Handy–Bessis bounds for a linear rotor in the potential −15 cos θ + 4 cos²θ + 10 cos⁶θ, with M = 0

A linear rigid rotor at an angle θ to a field has H = J² + V, with V = −15 cos θ + 4 cos²θ + 10 cos⁶θ, in units of its rotational constant. Its angular momentum about the field is M = 0, and J is not truncated. Bound the lowest level of this sector, E₀.

Bounds, including derived ones, are rounded outwards (lower ones down, upper ones up). Widths and widening factors come from the printed numbers.

Let z = cos θ, with a prime for d/dz. The lowest state has no node, so μₜ = ∫zᵗψ dz are the moments of a positive measure. For a test function h, (H − E)h = R with
  R = (z² − 1)h″ + 2zh′ + (10z⁶ + 4z² − 15z − E)h.
At E = E₀, ∫Rψ dz = 0. Taking h = zᵗ gives
  10μₜ₊₆ + 4μₜ₊₂ − 15μₜ₊₁ + [t(t + 1) − E]μₜ − t(t − 1)μₜ₋₂ = 0
With μ₀ = 1, in terms of E, μ₁, μ₂, μ₃, μ₄ and μ₅,
  μ₆ = 0.1E + 1.5μ₁ − 0.4μ₂
  μ₇ = −0.2μ₁ + 0.1Eμ₁ + 1.5μ₂ − 0.4μ₃
  μ₈ = 0.2 − 0.6μ₂ + 0.1Eμ₂ + 1.5μ₃ − 0.4μ₄
  μ₉ = 0.6μ₁ − 1.2μ₃ + 0.1Eμ₃ + 1.5μ₄ − 0.4μ₅

Their Hankel matrix must be positive, also when weighted by 1 − z². For instance,
  μ₄μ₆ − μ₅² = 0.1Eμ₄ + 1.5μ₁μ₄ − 0.4μ₂μ₄ − μ₅² ≥ 0
Where that fails, some h has R > 0, which the integral above forbids at E₀. At E = −6.3,
  h = z² + 2z + 1.2
  h′ = 2z + 2
  h″ = 2
  R = 10z⁸ + 20z⁷ + 12z⁶ + 4z⁴ − 7z³ − 12.9z² − 1.4z + 5.56
R is positive for −1 < z < 1, with minimum 0.20 at z ≈ 0.649. As h > 0 too, the local energy E + R/h exceeds E, and E₀ > −6.3 (Barta).
At E = −4.5,
  h = −z⁶ − 30z⁵ − 20z⁴ + 44z² + 47z + 20
  h′ = −6z⁵ − 150z⁴ − 80z³ + 88z + 47
  h″ = −30z⁴ − 600z³ − 240z² + 88
  R = −10z¹² − 300z¹¹ − 200z¹⁰ + 436z⁸ + 365z⁷ + 523.5z⁶ − 735z⁵ − 284z⁴ + 128z³ + 77z² + 5.5z + 2
R is positive for −1 < z < 1, with minimum 0.29 at z ≈ 0.733. Also h > 0, so E₀ > −4.5.
At E = −3.5,
  h = z⁴ − z² − 0.8z − 0.15
  h′ = 4z³ − 2z − 0.8
  h″ = 12z² − 2
  R = 10z¹⁰ − 10z⁸ − 8z⁷ + 2.5z⁶ − 15z⁵ + 19.5z⁴ + 11.8z³ − 10.1z² − 2.15z + 1.475
R is positive for −1 < z < 1. Here h changes sign at z ≈ −0.275. Kept only where h < 0, so that hR < 0, the test function is a trial state of energy below E, so E₀ < −3.5.
At E = −4.2,
  h = z⁶ + 10z⁵ + 10z⁴ − 4z³ − 14.4z² − 17z − 6.18
  h′ = 6z⁵ + 50z⁴ + 40z³ − 12z² − 28.8z − 17
  h″ = 30z⁴ + 200z³ + 120z² − 24z − 28.8
  R = 10z¹² + 100z¹¹ + 100z¹⁰ − 40z⁹ − 140z⁸ − 145z⁷ − 125.6z⁶ + 176z⁵ + 214.4z⁴ − 116.8z³ − 36.6z² + 11.3z + 2.844
R is positive for −1 < z < 1, with minimum 0.021 at z ≈ 0.902. Here h changes sign at z ≈ −0.561, so E₀ < −4.2.
The table has the best bounds found as more moments are used, each with an exactly checked h. Diagonalization guides the search for E. The interval's width is relative to the first excitation energy in this sector, E₁ − E₀ ≈ 7.75.

moments up to | matrix size | E₀ | width | seconds
z⁶ | 4 | [−7.4, 29.2] | 4.7 | 0.03
z⁸ | 5 | [−6.1, 0.6] | 0.86 | 0.03
z¹⁰ | 6 | [−4.9, −3.7] | 0.15 | 0.03
z¹² | 7 | [−4.43, −4.23] | 0.026 | 0.04
z¹⁴ | 8 | [−4.348, −4.287] | 0.0079 | 0.04
z¹⁶ | 9 | [−4.3182, −4.3162] | 2.6×10⁻⁴ | 0.06
z²⁰ | 11 | [−4.317354, −4.317273] | 1.0×10⁻⁵ | 0.09
z²⁴ | 13 | [−4.3173135, −4.31731247] | 1.3×10⁻⁷ | 0.1

With moments up to z¹²: leaving out the matrix weighted by 1 − z² widens the interval to [−4.79, −4.23], by a factor of 2.8.

Let E* be the lowest level for M = 1. With test functions (1 − z²)^(1/2) h,
  R = (z² − 1)h″ + 4zh′ + (10z⁶ + 4z² − 15z + 2 − E)h
  10μₜ₊₆ + 4μₜ₊₂ − 15μₜ₊₁ + [(t + 1)(t + 2) − E]μₜ − t(t − 1)μₜ₋₂ = 0
  μ₆ = −0.2 + 0.1E + 1.5μ₁ − 0.4μ₂
  μ₇ = −0.6μ₁ + 0.1Eμ₁ + 1.5μ₂ − 0.4μ₃
  μ₈ = 0.2 − 1.2μ₂ + 0.1Eμ₂ + 1.5μ₃ − 0.4μ₄
At E = −1.58,
  h = −z⁶ − 1.6z⁵ − 0.6z⁴ + 0.7z³ + 3.14z² + 4z + 1.825
  h′ = −6z⁵ − 8z⁴ − 2.4z³ + 2.1z² + 6.28z + 4
  h″ = −30z⁴ − 32z³ − 7.2z² + 4.2z + 6.28
  R = −10z¹² − 16z¹¹ − 6z¹⁰ + 7z⁹ + 27.4z⁸ + 48.6z⁷ − 17.73z⁶ − 57.928z⁵ + 13.112z⁴ + 16.006z³ − 2.8588z² − 1.255z + 0.2535
R is positive for −1 < z < 1, with minimum 0.0049 at z ≈ 0.250. Also h > 0, so E* > −1.58.
At E = −1.49,
  h = z⁶ + z⁵ + 0.5z⁴ − 0.5z³ − 2.36z² − 3.1z − 1.35
  h′ = 6z⁵ + 5z⁴ + 2z³ − 1.5z² − 4.72z − 3.1
  h″ = 30z⁴ + 20z³ + 6z² − 3z − 4.72
  R = 10z¹² + 10z¹¹ + 5z¹⁰ − 5z⁹ − 19.6z⁸ − 42z⁷ + 30.99z⁶ + 33.99z⁵ − 16.195z⁴ − 7.745z³ + 3.2636z² + 0.031z + 0.0085
R is positive for −1 < z < 1, with minimum 0.0032 at z ≈ 0.488. Here h changes sign at z ≈ −0.788, so E* < −1.49.
Moments up to z²⁴ put E* in [−1.52660394, −1.52660360], and E* − E₀ in [2.79070853, 2.79070990].